# A lower bound from separate bonds, with squares for the couplings between them: 6 electrons in 5 orbitals of methanediol

Methanediol (CH₄O₂, SMILES OCO, with its heavy atoms numbered from the left). Bond lengths in Å: C–O3 1.39; C–H6 1.10. We keep 6 electrons in 5 atom-centred combinations of RHF/def2-SVP orbitals, and freeze the other 20. They are 1 = sp(C→O3), 2 = sp(O3→C), 3 = sp(C→H6), 4 = s(H6), 5 = p(O3). Only the Coulomb integrals (pp|qq) and the larger exchange integrals (pq|pq) are kept, and the mean field of the others is included in h. Off-diagonal elements of h that are smaller than 20 millihartree are dropped.

H = Σ h_pq E_pq + ½ Σ (pq|rs) (E_pq E_rs − δ_qr E_ps), where E_pq = a†_p↑ a_q↑ + a†_p↓ a_q↓. It is defined by these rounded integrals, in units of 10 millihartree, with h_pq = h_qp and (pq|rs) = (qp|rs) = (rs|pq). Any others are zero.
h11 = −280, h22 = −360, h33 = −263, h44 = −199, h55 = −309, h12 = −49, h13 = −5, h14 = −3, h23 = −6, h24 = −4, h34 = −39, h35 = 9, h45 = −2
(11|11) = 78, (11|22) = 54, (11|33) = 65, (11|44) = 37, (11|55) = 42, (22|22) = 104, (22|33) = 40, (22|44) = 27, (22|55) = 77, (33|33) = 83, (33|44) = 50, (33|55) = 33, (44|44) = 79, (44|55) = 24, (55|55) = 76
(13|13) = 6, (25|25) = 7

Proved bounds are rounded outwards, the gaps between them come from the printed numbers, and a number after “at most” is rounded up. Means, estimates and other approximate numbers below are rounded one at a time, so a list of them can miss its exact total in the last digit, and one that shows as zero may just be small. The bounds and gains that are used to compare choices come from unrounded coefficients, so a proof with rounded ones can differ from them. Choices that are combined are tuned again together, so their gains do not simply add.

The aim is to bound the lowest energy E of 6 electrons from below, while solving nothing larger than two orbitals. Write E12 for E_pq with p = 1 and q = 2, n1 = E11, T12 = E12 + E21, d1 = n1 (n1 − 1)/2 for double occupation, and |X|² = X†X.

An exchange integral K = (pq|pq) contributes −½ K n_p n_q − 2K S_p·S_q + K P_pq to H, where S_p is the spin in orbital p and P_pq = (E_pq² + E_qp²)/2 moves a pair. Between fragments, count its first term as part of the Coulomb repulsion.

## Choosing the fragments

Keep together pairs of orbitals that form bonds in the Hartree–Fock state, and give each fragment the number of electrons that it has there, rounded:
A: orbitals 1 and 2, joined by h12 = −49, with two electrons
B: orbitals 3 and 4, joined by h34 = −39, with two electrons
C: orbital 5, with two electrons
Solving each bond in the mean field of the rest gives occupations near m = (0.7, 1.3, 1.1, 0.9, 2). The potential that these put on each orbital from the other fragments is (185.5, 215.3, 161.4, 109, 182.85). Measure each fragment's excess of electrons Q, and each bond's dipole D, from them:
QA = n1 + n2 − 2, QB = n3 + n4 − 2, QC = n5 − 2
DA = (n1 − n2)/2 + 0.3, DB = (n3 − n4)/2 − 0.1

Then, with the mean field's double counting as the constant,
H = −525.54 + HA + HB + HC + W − 5 T13 − 3 T14 − 6 T23 − 4 T24 + 9 T35 − 2 T45 − 12 S1·S3 + 6 P13 − 14 S2·S5 + 7 P25
HA = −94.5 n1 − 144.7 n2 + 78 d1 + 104 d2 + 54 n1 n2 − 49 T12
HB = −101.6 n3 − 90 n4 + 83 d3 + 79 d4 + 50 n3 n4 − 39 T34
HC = −126.15 n5 + 76 d5
W = 41.5 QA QB + 57.75 QA QC + 19 QA DB + 28.5 QB QC + 16 QB DA − 31.5 QC DA + 9 QC DB + 12 DA DB

## A trial state

Each bond's lowest singlet comes from a 3 × 3 matrix. With the electrons created in the order of their orbitals, up before down, the fragments' states are close to
φA = 27|20⟩ + 44|↑↓⟩ − 44|↓↑⟩ + 50|02⟩, with ⟨HA⟩ ≈ −271.17 and ⟨DA²⟩ ≈ 0.40
φB = 45|20⟩ + 50|↑↓⟩ − 50|↓↑⟩ + 37|02⟩, with ⟨HB⟩ ≈ −206.01 and ⟨DB²⟩ ≈ 0.40
φC = |2⟩, with ⟨HC⟩ ≈ −176.30
From the unrounded means, their product Φ has an energy of about −1179.03. Mixing in a little of what the couplings do to it, in amounts that are tuned numerically with the whole of H, gives
ψ = (1 − 0.05 DA DB + 0.01 E14 + 0.02 E31 + 0.02 E32 − 0.08 E35 + 0.01 E42 + 0.04 E45) Φ
and summing exactly over its determinants shows that E ≤ −1180.50.

## A first bound

Each T lies between −2 and 2, so the hops between fragments contribute at least −58. Each P_pq − 2 S_p·S_q is at least −1, as its two parts act on different occupations, so the exchange contributes at least −13. W has only cross terms, and since 2xy ≥ −x² − y², it becomes a sum of squares once enough of each Q² and D² is added. What is added is subtracted from that fragment's Hamiltonian. The amounts are tuned numerically. A Q² costs nothing so long as the fragment still prefers its own number of electrons, but a D² costs its mean value, so the tuning keeps those small.

Completing squares exactly, with the last Q eliminated, confirms that
W + 26.5 QA² + 44.1 QB² + 46.3 QC² + 16.7 DA² + 8.3 DB² ≥ 0.
Subtract from each fragment's Hamiltonian all the terms that were added for it to complete squares, and also μQ, with μ = 5, which changes nothing as the Q add up to zero. Its lowest levels with each number of electrons, rounded down, are then these.

| fragment | 0 | 1 | 2 | 3 | 4 |
| --- | --- | --- | --- | --- | --- |
| A | −97.51 | −199.74 | −278.10 | −246.49 | −197.91 |
| B | −166.49 | −176.38 | −209.46 | −196.78 | −207.69 |
| C | −175.20 | −167.45 | −176.30 | none | none |

Adding the lowest of each gives E ≥ −525.54 − 58 − 13 − 278.1 − 209.46 − 176.3 = −1260.4.

The lower bound is at most 79.90 below the upper bound. Evaluating each nonnegative part in ψ shows where that slack lies.

| part | slack |
| --- | --- |
| the bound on the hops | 55.42 |
| the bound on the exchange | 13.00 |
| the quadratic form | 10.59 |
| fragment A, above its lowest level | 0.40 |
| fragment B, above its lowest level | 0.35 |
| fragment C, above its lowest level | 0.12 |
| rounding of the total and of the rows above | 0.02 |

## What to improve

The couplings lower the energy from Φ to ψ by only about 1.47, as they act at second order, while this bound pays for them at first order. The cure is to use squares whose large part gives zero on Φ.

For the hops, it may help to use each bond's bonding and antibonding orbitals, which are nearly full and nearly empty unless the bond is stretched. Name them after the bond, with a star for antibonding. Before normalizing, simple ones are
A = (3, 4) and A* = (4, −3) on orbitals 1 and 2, with ⟨nA*⟩ ≈ 0.01 in φA
B = (1, 1) and B* = (1, −1) on orbitals 3 and 4, with ⟨nB*⟩ ≈ 0.02 in φB
Between the normalized orbitals, the hops are
−(64/√50) T(A, B) − (14/√50) T(A, B*) − (2/√50) T(A*, B) − (2/√50) T(A*, B*) + (7/√2) T(B, 5) + (11/√2) T(B*, 5)

With the best coefficients, better squares would gain this much (computed, not proved).

| better squares for | gain |
| --- | --- |
| the hops as they stand | 35.13 |
| the hops in terms of bonding and antibonding orbitals | 51.80 |
| the exchange | 11.55 |
| the dipoles | 9.78 |

Combined with the exchange and the dipoles, the two ways of treating the hops would gain about 58.60 and 75.58 in all, when tuned together. Treat the hops in terms of bonding and antibonding orbitals, the exchange and the dipoles.

Besides rounding, two things can make a proof fall short: its tuning leaves safety margins, and it doesn't split a coupling between two fragments if either unrounded part would be under a fifth of it.

## Squares for the hops that Pauli's principle blocks

A hop τ T between two nearly full orbitals p and q can hardly act. Summing over spin, |α a_p† − τ a_q†|²/α = τ T_pq + α (2 − n_p) + (τ²/α)(2 − n_q), in which both new terms nearly vanish on Φ. Between two nearly empty orbitals, use |α a_p + τ a_q|²/α in the same way. With α tuned, and rounding up,
−(64/√50) T(A, B) + 9.89(2 − nA) + 8.29(2 − nB) ≥ 0
−(2/√50) T(A*, B*) + 0.31 nA* + 0.26 nB* ≥ 0
(7/√2) T(B, 5) + 5.09(2 − nB) + 4.82(2 − n5) ≥ 0

## Squares for the charge transfer

Let [Q > 0] and [Q < 0] project on too many and too few electrons in the fragment of orbital p. Removing an electron from p either starts from Q > 0 or ends at Q < 0, so, summing over spin,
|α a_p [Q > 0] + τ a_q|²/α + |α′ a_p† [Q < 0] − τ a_q†|²/α′ = τ T_pq + α n_p [Q > 0] + (τ²/α) n_q + α′ (2 − n_p) [Q < 0] + (τ²/α′)(2 − n_q).
The terms with α and α′ act only on ionized fragments, whose levels have room to come down. A hop's coefficient can be split into a part τ for each of its ends, to use the room in both fragments. With tuned values, and rounding up,
−(14/√50) T(A, B*) + 2.47 nA [QA > 0] + 1.59 nB* + 35(2 − nA) [QA < 0] + 0.12(2 − nB*) ≥ 0
−(2/√50) T(A*, B) + 0.31 nB [QB > 0] + 0.26 nA* + 6.5(2 − nB) [QB < 0] + 0.02(2 − nA*) ≥ 0
(8/√2) T(B*, 5) + 33 nB* [QB > 0] + 0.97 n5 + 17.8(2 − nB*) [QB < 0] + 1.8(2 − n5) ≥ 0
(3/√2) T(B*, 5) + 11(2 − n5) [QC < 0] + 0.41(2 − nB*) ≥ 0

## Squares for the exchange

The spin S_p of one orbital in a bond turns the bond's singlet into its triplet. So does the anti-Hermitian spin current S_pq − S_qp, where S_pq = ½ a_p† σ a_q with σ the Pauli matrices. A combination Y of the two annihilates the singlet if, apart from its sign, the current's coefficient is the covalent amplitude divided by the sum of the ionic ones. Rounding that gives
Y1 = S1 − 0.57(S12 − S21)
Y2 = S2 + 0.57(S12 − S21)
Y3 = S3 − 0.61(S34 − S43)

The spin of a filled or empty orbital gives zero on Φ as it is, so there Y_p = S_p. For a spin S_r in another fragment, summing over components, |α Y_p + ½ τ S_r|²/α = τ S_p·S_r + α |Y_p|² + (τ²/4α) S_r², and α can grow until an excited level of p's fragment comes down to its ground state. With tuned values, and rounding up,
−9 S1·S3 + 27|Y1|² + 0.75 S3² ≥ 0
−3 S1·S3 + 9.3|Y3|² + 0.25 S1² ≥ 0
−14 S2·S5 + 8.8|Y2|² + 5.57 S5² ≥ 0

Removing a pair from orbital p, with b_p = a_p↓ a_p↑, either starts from Q > 0 in its fragment or ends at Q < −1. With brackets for the projectors on these, and e_p = 1 − n_p + d_p for an empty orbital, the squares |α b_p [Q > 0] + τ b_q|²/α + |α′ b_p† [Q < −1] + τ b_q†|²/α′ give, after rounding up,
3 P13 + 11 d1 [QA > 0] + 0.82 d3 + 36 e1 [QA < −1] + 0.25 e3 ≥ 0
3 P13 + 5.68 d3 [QB > 0] + 1.59 d1 + 72 e3 [QB < −1] + 0.13 e1 ≥ 0
7 P25 + 19.9 e5 [QC < −1] + 2.47 e2 ≥ 0

## Squares for the dispersion

Give half of each product of two dipoles to each of its bonds. The terms of W with a dipole are then Σ D V, where the fields are
VA = 16 QB − 31.5 QC + 6 DB
VB = 19 QA + 9 QC + 6 DA
D doesn't vanish on a bond's state φ, but the anti-Hermitian current E_pq − E_qp excites φ in nearly the same way. So R = D + y (E_pq − E_qp) nearly annihilates it, when y minimizes the length of Rφ:
RA = DA − 0.41(E12 − E21), with ⟨|RA|²⟩ ≈ 0.004 in φA
RB = DB − 0.41(E34 − E43), with ⟨|RB|²⟩ ≈ 0.001 in φB
The current drops out of the cross term of the square w |R + V/2w|² = w |R|² + D V + V²/4w, because it commutes with V. That replaces D V by −V²/4w, a polarization energy, and subtracts w |R|² from the bond's Hamiltonian. So w can grow until that brings one of the bond's other levels down to φ. Tuning all the coefficients together gives w = 41.6 for A and w = 26.1 for B. What is left of W is its terms with two Q, which we call W′.

## The improved bound

Completing squares exactly, with the last Q eliminated, confirms that
W′ − VA²/166.4 − VB²/104.4 + 36.1 QA² + 16.3 QB² + 31.9 QC² + 0.6 DA² + DB² ≥ 0.
Subtract from each fragment's Hamiltonian all the terms that were added for it to complete squares, and also μQ, with μ = 4, which changes nothing as the Q add up to zero. Its lowest levels with each number of electrons, rounded down, are then these.

| fragment | 0 | 1 | 2 | 3 | 4 |
| --- | --- | --- | --- | --- | --- |
| A | −268.62 | −269.79 | −272.69 | −272.16 | −255.27 |
| B | −206.15 | −207.60 | −208.48 | −208.12 | −171.50 |
| C | −174.74 | −176.82 | −178.24 | none | none |

Adding the lowest of each gives E ≥ −525.54 − 272.69 − 208.48 − 178.24 = −1184.95.

The lower bound is at most 4.45 below the upper bound. Evaluating each nonnegative part in ψ shows where that slack lies.

| part | slack |
| --- | --- |
| the squares for T(A, B) | 0.35 |
| the squares for T(A, B*) | 0.21 |
| the squares for T(A*, B) | 0.05 |
| the squares for T(A*, B*) | 0.01 |
| the squares for T(B, 5) | 0.24 |
| the squares for T(B*, 5) | 0.84 |
| the squares for S1·S3 | 0.46 |
| the squares for P13 | 0.50 |
| the squares for S2·S5 | 0.06 |
| the squares for P25 | 0.25 |
| the square with RA | 0.41 |
| the square with RB | 0.09 |
| the quadratic form | 0.49 |
| fragment A, above its lowest level | 0.37 |
| fragment B, above its lowest level | 0.10 |
| fragment C, above its lowest level | 0.02 |

## Result

So −1184.95 ≤ E ≤ −1180.50 is proved for this Hamiltonian. The window is 4.45 wide (about 45 millihartree). Diagonalizing in floating point gives E ≈ −1180.72, which isn't part of the proof.

# The same method for 6 electrons in 5 orbitals of methanediol with its C–H6 bond stretched to 1.45 Å

Methanediol (CH₄O₂, SMILES OCO, with its heavy atoms numbered from the left), with its C–H6 bond stretched from 1.10 to 1.45 Å. Bond lengths in Å: C–O3 1.39. We keep 6 electrons in 5 atom-centred combinations of RHF/def2-SVP orbitals, and freeze the other 20. They are 1 = sp(C→O3), 2 = sp(O3→C), 3 = sp(C→H6), 4 = s(H6), 5 = p(O3). Only the Coulomb integrals (pp|qq) and the larger exchange integrals (pq|pq) are kept, and the mean field of the others is included in h. Off-diagonal elements of h that are smaller than 20 millihartree are dropped.

H = Σ h_pq E_pq + ½ Σ (pq|rs) (E_pq E_rs − δ_qr E_ps), where E_pq = a†_p↑ a_q↑ + a†_p↓ a_q↓. It is defined by these rounded integrals, in units of 10 millihartree, with h_pq = h_qp and (pq|rs) = (qp|rs) = (rs|pq). Any others are zero.
h11 = −272, h22 = −355, h33 = −249, h44 = −185, h55 = −306, h12 = −49, h13 = −6, h23 = −4, h24 = −2, h34 = −23, h35 = 9, h45 = −2
(11|11) = 78, (11|22) = 54, (11|33) = 62, (11|44) = 31, (11|55) = 42, (22|22) = 104, (22|33) = 39, (22|44) = 24, (22|55) = 77, (33|33) = 75, (33|44) = 41, (33|55) = 33, (44|44) = 71, (44|55) = 22, (55|55) = 76
(13|13) = 6, (25|25) = 7

The aim is to bound the lowest energy E of 6 electrons from below, while solving nothing larger than two orbitals.

## Choosing the fragments

Keep together pairs of orbitals that form bonds in the Hartree–Fock state, and give each fragment the number of electrons that it has there, rounded:
A: orbitals 1 and 2, joined by h12 = −49, with two electrons
B: orbitals 3 and 4, joined by h34 = −23, with two electrons
C: orbital 5, with two electrons
Solving each bond in the mean field of the rest gives occupations near m = (0.8, 1.2, 1, 1, 2). The potential that these put on each orbital from the other fragments is (174, 210, 160, 97.6, 176.8). Measure each fragment's excess of electrons Q, and each bond's dipole D, from them:
QA = n1 + n2 − 2, QB = n3 + n4 − 2, QC = n5 − 2
DA = (n1 − n2)/2 + 0.2, DB = (n3 − n4)/2

Then, with the mean field's double counting as the constant,
H = −501.2 + HA + HB + HC + W − 6 T13 − 4 T23 − 2 T24 + 9 T35 − 2 T45 − 12 S1·S3 + 6 P13 − 14 S2·S5 + 7 P25
HA = −98 n1 − 145 n2 + 78 d1 + 104 d2 + 54 n1 n2 − 49 T12
HB = −89 n3 − 87.4 n4 + 75 d3 + 71 d4 + 41 n3 n4 − 23 T34
HC = −129.2 n5 + 76 d5
W = 38.25 QA QB + 57.75 QA QC + 21.5 QA DB + 27.5 QB QC + 13.5 QB DA − 31.5 QC DA + 11 QC DB + 13 DA DB

## A trial state

Each bond's lowest singlet comes from a 3 × 3 matrix. With the electrons created in the order of their orbitals, up before down, the fragments' states are close to
φA = 28|20⟩ + 45|↑↓⟩ − 45|↓↑⟩ + 50|02⟩, with ⟨HA⟩ ≈ −274.19 and ⟨DA²⟩ ≈ 0.39
φB = 36|20⟩ + 50|↑↓⟩ − 50|↓↑⟩ + 36|02⟩, with ⟨HB⟩ ≈ −168.10 and ⟨DB²⟩ ≈ 0.34
φC = |2⟩, with ⟨HC⟩ ≈ −182.40
From the unrounded means, their product Φ has an energy of about −1125.89. Mixing in a little of what the couplings do to it, in amounts that are tuned numerically with the whole of H, gives
ψ = (1 − 0.06 DA DB + 0.02 E13 + 0.05 E31 + 0.03 E32 − 0.13 E35 + 0.01 E42 + 0.05 E45) Φ
and summing exactly over its determinants shows that E ≤ −1128.24.

## A first bound

Each T lies between −2 and 2, so the hops between fragments contribute at least −46. Each P_pq − 2 S_p·S_q is at least −1, as its two parts act on different occupations, so the exchange contributes at least −13.

Completing squares exactly, with the last Q eliminated, confirms that
W + 28.1 QA² + 34 QB² + 43.1 QC² + 18.6 DA² + 10.4 DB² ≥ 0.
Subtract from each fragment's Hamiltonian all the terms that were added for it to complete squares, and also μQ, with μ = −4, which changes nothing as the Q add up to zero. Its lowest levels with each number of electrons, rounded down, are then these.

| fragment | 0 | 1 | 2 | 3 | 4 |
| --- | --- | --- | --- | --- | --- |
| A | −121.15 | −211.84 | −281.92 | −244.47 | −193.15 |
| B | −144.00 | −151.82 | −171.86 | −165.24 | −170.80 |
| C | −180.40 | −176.30 | −182.40 | none | none |

Adding the lowest of each gives E ≥ −501.2 − 46 − 13 − 281.92 − 171.86 − 182.4 = −1196.38.

The lower bound is at most 68.14 below the upper bound.

| part | slack |
| --- | --- |
| the bound on the hops | 41.72 |
| the bound on the exchange | 13.01 |
| the quadratic form | 12.14 |
| fragment A, above its lowest level | 0.60 |
| fragment B, above its lowest level | 0.47 |
| fragment C, above its lowest level | 0.19 |
| rounding of the total and of the rows above | 0.01 |

## What to improve

The couplings lower the energy from Φ to ψ by only about 2.35, as they act at second order, while this bound pays for them at first order.

For the hops, it may help to use each bond's bonding and antibonding orbitals, which are nearly full and nearly empty unless the bond is stretched. Before normalizing, simple ones are
A = (3, 4) and A* = (4, −3) on orbitals 1 and 2, with ⟨nA*⟩ ≈ 0.02 in φA
B = (1, 1) and B* = (1, −1) on orbitals 3 and 4, with ⟨nB*⟩ ≈ 0.05 in φB
Between the normalized orbitals, the hops are
−(42/√50) T(A, B) − (26/√50) T(A, B*) − (6/√50) T(A*, B) − (18/√50) T(A*, B*) + (7/√2) T(B, 5) + (11/√2) T(B*, 5)

With the best coefficients, better squares would gain this much (computed, not proved).

| better squares for | gain |
| --- | --- |
| the hops as they stand | 29.28 |
| the hops in terms of bonding and antibonding orbitals | 37.26 |
| the exchange | 11.28 |
| the dipoles | 10.89 |

Combined with the exchange and the dipoles, the two ways of treating the hops would gain about 54.00 and 61.46 in all, when tuned together. Treat the hops in terms of bonding and antibonding orbitals, the exchange and the dipoles.

## Squares for the hops that Pauli's principle blocks

With α tuned, and rounding up,
−(42/√50) T(A, B) + 9.71(2 − nA) + 3.64(2 − nB) ≥ 0
−(18/√50) T(A*, B*) + 3.21 nA* + 2.02 nB* ≥ 0
(7/√2) T(B, 5) + 4.74(2 − nB) + 5.17(2 − n5) ≥ 0

## Squares for the charge transfer

With tuned values, and rounding up,
−(26/√50) T(A, B*) + 4.01 nA [QA > 0] + 3.38 nB* + 29(2 − nA) [QA < 0] + 0.47(2 − nB*) ≥ 0
−(6/√50) T(A*, B) + 0.92 nB [QB > 0] + 0.79 nA* + 11(2 − nB) [QB < 0] + 0.07(2 − nA*) ≥ 0
(6/√2) T(B*, 5) + 17 nB* [QB > 0] + 1.06 n5 + 11.8(2 − nB*) [QB < 0] + 1.53(2 − n5) ≥ 0
(5/√2) T(B*, 5) + 12(2 − n5) [QC < 0] + 1.05(2 − nB*) ≥ 0

## Squares for the exchange

The spin S_p of one orbital in a bond turns the bond's singlet into its triplet. So does the anti-Hermitian spin current S_pq − S_qp, where S_pq = ½ a_p† σ a_q with σ the Pauli matrices. A combination Y of the two annihilates the singlet if, apart from its sign, the current's coefficient is the covalent amplitude divided by the sum of the ionic ones. Rounding that gives
Y1 = S1 − 0.58(S12 − S21)
Y2 = S2 + 0.58(S12 − S21)

With tuned values, and rounding up,
−12 S1·S3 + 24|Y1|² + 1.5 S3² ≥ 0
−14 S2·S5 + 11.2|Y2|² + 4.38 S5² ≥ 0

Removing a pair from orbital p, with b_p = a_p↓ a_p↑, either starts from Q > 0 in its fragment or ends at Q < −1. With brackets for the projectors on these, and e_p = 1 − n_p + d_p for an empty orbital, the squares |α b_p [Q > 0] + τ b_q|²/α + |α′ b_p† [Q < −1] + τ b_q†|²/α′ give
4 P13 + 7.61 d1 [QA > 0] + 2.11 d3 + 44 e1 [QA < −1] + 0.37 e3 ≥ 0
2 P13 + 2.48 d3 [QB > 0] + 1.62 d1 + 53 e3 [QB < −1] + 0.08 e1 ≥ 0
7 P25 + 21.9 e5 [QC < −1] + 2.24 e2 ≥ 0

## Squares for the dispersion

The terms of W with a dipole are then Σ D V, where the fields are
VA = 13.5 QB − 31.5 QC + 6.5 DB
VB = 21.5 QA + 11 QC + 6.5 DA
D doesn't vanish on a bond's state φ, but the anti-Hermitian current E_pq − E_qp excites φ in nearly the same way. So R = D + y (E_pq − E_qp) nearly annihilates it, when y minimizes the length of Rφ:
RA = DA − 0.41(E12 − E21), with ⟨|RA|²⟩ ≈ 0.003 in φA
RB = DB − 0.36(E34 − E43), with ⟨|RB|²⟩ ≈ 0.000 in φB
Tuning all the coefficients together gives w = 50.1 for A and w = 23.1 for B.

## The improved bound

Completing squares exactly, with the last Q eliminated, confirms that
W′ − VA²/200.4 − VB²/92.4 + 36 QA² + 12.2 QB² + 30 QC² + 1.1 DA² + 1.3 DB² ≥ 0.
Subtract from each fragment's Hamiltonian all the terms that were added for it to complete squares, and also μQ, with μ = −2, which changes nothing as the Q add up to zero. Its lowest levels with each number of electrons, rounded down, are then these.

| fragment | 0 | 1 | 2 | 3 | 4 |
| --- | --- | --- | --- | --- | --- |
| A | −273.93 | −273.64 | −275.66 | −274.95 | −255.30 |
| B | −171.57 | −173.03 | −173.76 | −172.43 | −138.83 |
| C | −183.30 | −184.25 | −184.52 | none | none |

Adding the lowest of each gives E ≥ −501.2 − 275.66 − 173.76 − 184.52 = −1135.14.

The lower bound is at most 6.90 below the upper bound.

| part | slack |
| --- | --- |
| the squares for T(A, B) | 0.34 |
| the squares for T(A, B*) | 0.79 |
| the squares for T(A*, B) | 0.18 |
| the squares for T(A*, B*) | 0.21 |
| the squares for T(B, 5) | 0.37 |
| the squares for T(B*, 5) | 1.35 |
| the squares for S1·S3 | 0.74 |
| the squares for P13 | 0.70 |
| the squares for S2·S5 | 0.11 |
| the squares for P25 | 0.24 |
| the square with RA | 0.42 |
| the square with RB | 0.13 |
| the quadratic form | 0.72 |
| fragment A, above its lowest level | 0.14 |
| fragment B, above its lowest level | 0.42 |
| fragment C, above its lowest level | 0.01 |
| rounding of the total and of the rows above | 0.03 |

## Result

So −1135.14 ≤ E ≤ −1128.24 is proved for this Hamiltonian. The window is 6.90 wide (about 69 millihartree). Diagonalizing in floating point gives E ≈ −1128.58, which isn't part of the proof.

# The same method for 6 electrons in 5 orbitals of methanediol with its C–H6 bond stretched to 2.40 Å

Methanediol (CH₄O₂, SMILES OCO, with its heavy atoms numbered from the left), with its C–H6 bond stretched from 1.10 to 2.40 Å. Bond lengths in Å: C–O3 1.39. We keep 6 electrons in 5 atom-centred combinations of RHF/def2-SVP orbitals, and freeze the other 20. They are 1 = sp(C→O3), 2 = sp(O3→C), 3 = sp(C→H6), 4 = s(H6), 5 = p(O3). Only the Coulomb integrals (pp|qq) and the larger exchange integrals (pq|pq) are kept, and the mean field of the others is included in h. Off-diagonal elements of h that are smaller than 20 millihartree are dropped.

H = Σ h_pq E_pq + ½ Σ (pq|rs) (E_pq E_rs − δ_qr E_ps), where E_pq = a†_p↑ a_q↑ + a†_p↓ a_q↓. It is defined by these rounded integrals, in units of 10 millihartree, with h_pq = h_qp and (pq|rs) = (qp|rs) = (rs|pq). Any others are zero.
h11 = −258, h22 = −347, h33 = −221, h44 = −148, h55 = −301, h12 = −49, h13 = −6, h15 = −2, h34 = −8, h35 = 8
(11|11) = 79, (11|22) = 54, (11|33) = 58, (11|44) = 22, (11|55) = 43, (22|22) = 104, (22|33) = 37, (22|44) = 18, (22|55) = 77, (33|33) = 63, (33|44) = 27, (33|55) = 32, (44|44) = 58, (44|55) = 17, (55|55) = 77
(13|13) = 5, (25|25) = 7

The aim is to bound the lowest energy E of 6 electrons from below, while solving nothing larger than two orbitals.

## Choosing the fragments

Keep together pairs of orbitals that form bonds in the Hartree–Fock state, and give each fragment the number of electrons that it has there, rounded:
A: orbitals 1 and 2, joined by h12 = −49, with two electrons
B: orbitals 3 and 4, joined by h34 = −8, with two electrons
C: orbital 5, with two electrons
Solving each bond in the mean field of the rest gives occupations near m = (0.7, 1.3, 0.9, 1.1, 2). The potential that these put on each orbital from the other fragments is (160.15, 200.1, 150.95, 72.8, 173.15). Measure each fragment's excess of electrons Q, and each bond's dipole D, from them:
QA = n1 + n2 − 2, QB = n3 + n4 − 2, QC = n5 − 2
DA = (n1 − n2)/2 + 0.3, DB = (n3 − n4)/2 + 0.1

Then, with the mean field's double counting as the constant,
H = −467.235 + HA + HB + HC + W − 6 T13 − 2 T15 + 8 T35 − 10 S1·S3 + 5 P13 − 14 S2·S5 + 7 P25
HA = −97.85 n1 − 146.9 n2 + 79 d1 + 104 d2 + 54 n1 n2 − 49 T12
HB = −70.05 n3 − 75.2 n4 + 63 d3 + 58 d4 + 27 n3 n4 − 8 T34
HC = −127.85 n5 + 77 d5
W = 33.125 QA QB + 58.25 QA QC + 26.25 QA DB + 24.5 QB QC + 11.25 QB DA − 30.5 QC DA + 15 QC DB + 14.5 DA DB

## A trial state

Each bond's lowest singlet comes from a 3 × 3 matrix. With the electrons created in the order of their orbitals, up before down, the fragments' states are close to
φA = 27|20⟩ + 44|↑↓⟩ − 44|↓↑⟩ + 50|02⟩, with ⟨HA⟩ ≈ −276.33 and ⟨DA²⟩ ≈ 0.40
φB = 16|20⟩ + 50|↑↓⟩ − 50|↓↑⟩ + 25|02⟩, with ⟨HB⟩ ≈ −124.87 and ⟨DB²⟩ ≈ 0.15
φC = |2⟩, with ⟨HC⟩ ≈ −178.70
From the unrounded means, their product Φ has an energy of about −1047.10. Mixing in a little of what the couplings do to it, in amounts that are tuned numerically with the whole of H, gives
ψ = (1 − 0.08 DA DB + 0.07 E13 − 0.03 E23 − 0.02 E25 + 0.05 E31 + 0.02 E32 − 0.16 E35 + 0.02 E45) Φ
and summing exactly over its determinants shows that E ≤ −1049.33.

## A first bound

Each T lies between −2 and 2, so the hops between fragments contribute at least −32. Each P_pq − 2 S_p·S_q is at least −1, as its two parts act on different occupations, so the exchange contributes at least −12.

Completing squares exactly, with the last Q eliminated, confirms that
W + 37.8 QA² + 21.1 QB² + 39.5 QC² + 21 DA² + 16.8 DB² ≥ 0.
Subtract from each fragment's Hamiltonian all the terms that were added for it to complete squares, and also μQ, with μ = −10, which changes nothing as the Q add up to zero. Its lowest levels with each number of electrons, rounded down, are then these.

| fragment | 0 | 1 | 2 | 3 | 4 |
| --- | --- | --- | --- | --- | --- |
| A | −173.09 | −229.60 | −285.19 | −251.90 | −223.59 |
| B | −104.57 | −116.15 | −128.31 | −127.54 | −126.07 |
| C | −178.00 | −177.35 | −178.70 | none | none |

Adding the lowest of each gives E ≥ −467.235 − 32 − 12 − 285.19 − 128.31 − 178.7 = −1103.435.

The lower bound is at most 54.11 below the upper bound.

| part | slack |
| --- | --- |
| the bound on the hops | 28.10 |
| the bound on the exchange | 12.02 |
| the quadratic form | 11.88 |
| fragment A, above its lowest level | 0.91 |
| fragment B, above its lowest level | 1.15 |
| fragment C, above its lowest level | 0.04 |
| rounding of the total and of the rows above | 0.01 |

## What to improve

The couplings lower the energy from Φ to ψ by only about 2.23, as they act at second order, while this bound pays for them at first order.

For the hops, it may help to use each bond's bonding and antibonding orbitals, which are nearly full and nearly empty unless the bond is stretched. Before normalizing, simple ones are
A = (3, 4) and A* = (4, −3) on orbitals 1 and 2, with ⟨nA*⟩ ≈ 0.01 in φA
B = (1, 1) and B* = (1, −1) on orbitals 3 and 4, with ⟨nB*⟩ ≈ 0.30 in φB
Between the normalized orbitals, the hops are
−(18/√50) T(A, B) − (18/√50) T(A, B*) − (24/√50) T(A*, B) − (24/√50) T(A*, B*) − 1.2 T(A, 5) − 1.6 T(A*, 5) + (8/√2) T(B, 5) + (8/√2) T(B*, 5)

With the best coefficients, better squares would gain this much (computed, not proved).

| better squares for | gain |
| --- | --- |
| the hops as they stand | 18.67 |
| the hops in terms of bonding and antibonding orbitals | 17.01 |
| the exchange | 10.14 |
| the dipoles | 11.33 |

Combined with the exchange and the dipoles, the two ways of treating the hops would gain about 42.55 and 37.00 in all, when tuned together. Treat the hops as they stand, the exchange and the dipoles.

## Squares for the charge transfer

With tuned values, and rounding up,
−4 T13 + 6.97 n1 [QA > 0] + 2.3 n3 + 29(2 − n1) [QA < 0] + 0.56(2 − n3) ≥ 0
−2 T13 + 3.2 n3 [QB > 0] + 1.25 n1 + 15(2 − n3) [QB < 0] + 0.27(2 − n1) ≥ 0
−2 T15 + 3(2 − n5) [QC < 0] + 1.34(2 − n1) ≥ 0
8 T35 + 12.7(2 − n5) [QC < 0] + 5.04(2 − n3) ≥ 0

## Squares for the exchange

The spin S_p of one orbital in a bond turns the bond's singlet into its triplet. So does the anti-Hermitian spin current S_pq − S_qp, where S_pq = ½ a_p† σ a_q with σ the Pauli matrices. A combination Y of the two annihilates the singlet if, apart from its sign, the current's coefficient is the covalent amplitude divided by the sum of the ionic ones. Rounding that gives
Y1 = S1 − 0.57(S12 − S21)
Y2 = S2 + 0.57(S12 − S21)

With tuned values, and rounding up,
−10 S1·S3 + 27|Y1|² + 0.93 S3² ≥ 0
−14 S2·S5 + 13.7|Y2|² + 3.58 S5² ≥ 0

Removing a pair from orbital p, with b_p = a_p↓ a_p↑, either starts from Q > 0 in its fragment or ends at Q < −1. With brackets for the projectors on these, and e_p = 1 − n_p + d_p for an empty orbital, the squares |α b_p [Q > 0] + τ b_q|²/α + |α′ b_p† [Q < −1] + τ b_q†|²/α′ give
5 P13 + 5.33 d1 [QA > 0] + 4.7 d3 + 63 e1 [QA < −1] + 0.4 e3 ≥ 0
7 P25 + 22.2 e5 [QC < −1] + 2.21 e2 ≥ 0

## Squares for the dispersion

The terms of W with a dipole are then Σ D V, where the fields are
VA = 11.25 QB − 30.5 QC + 7.25 DB
VB = 26.25 QA + 15 QC + 7.25 DA
D doesn't vanish on a bond's state φ, but the anti-Hermitian current E_pq − E_qp excites φ in nearly the same way. So R = D + y (E_pq − E_qp) nearly annihilates it, when y minimizes the length of Rφ:
RA = DA − 0.41(E12 − E21), with ⟨|RA|²⟩ ≈ 0.004 in φA
RB = DB − 0.2(E34 − E43), with ⟨|RB|²⟩ ≈ 0.006 in φB
Tuning all the coefficients together gives w = 50.6 for A and w = 26.4 for B.

## The improved bound

Completing squares exactly, with the last Q eliminated, confirms that
W′ − VA²/202.4 − VB²/105.6 + 35.8 QA² + 8 QB² + 29.7 QC² + 1.5 DA² + 2 DB² ≥ 0.
Subtract from each fragment's Hamiltonian all the terms that were added for it to complete squares, and also μQ, with μ = −2, which changes nothing as the Q add up to zero. Its lowest levels with each number of electrons, rounded down, are then these.

| fragment | 0 | 1 | 2 | 3 | 4 |
| --- | --- | --- | --- | --- | --- |
| A | −278.32 | −279.80 | −280.71 | −280.41 | −256.16 |
| B | −77.89 | −132.82 | −134.58 | −134.30 | −105.49 |
| C | −176.40 | −177.94 | −178.70 | none | none |

Adding the lowest of each gives E ≥ −467.235 − 280.71 − 134.58 − 178.7 = −1061.225.

The lower bound is at most 11.90 below the upper bound.

| part | slack |
| --- | --- |
| the squares for T13 | 3.58 |
| the squares for T15 | 1.67 |
| the squares for T35 | 2.80 |
| the squares for S1·S3 | 0.63 |
| the squares for P13 | 0.38 |
| the squares for S2·S5 | 0.10 |
| the squares for P25 | 0.23 |
| the square with RA | 0.60 |
| the square with RB | 0.36 |
| the quadratic form | 0.73 |
| fragment A, above its lowest level | 0.44 |
| fragment B, above its lowest level | 0.35 |
| fragment C, above its lowest level | 0.02 |
| rounding of the total and of the rows above | 0.01 |

## Result

So, rounding outwards, −1061.23 ≤ E ≤ −1049.33 is proved for this Hamiltonian. The window is 11.90 wide (about 119 millihartree). Diagonalizing in floating point gives E ≈ −1049.75, which isn't part of the proof.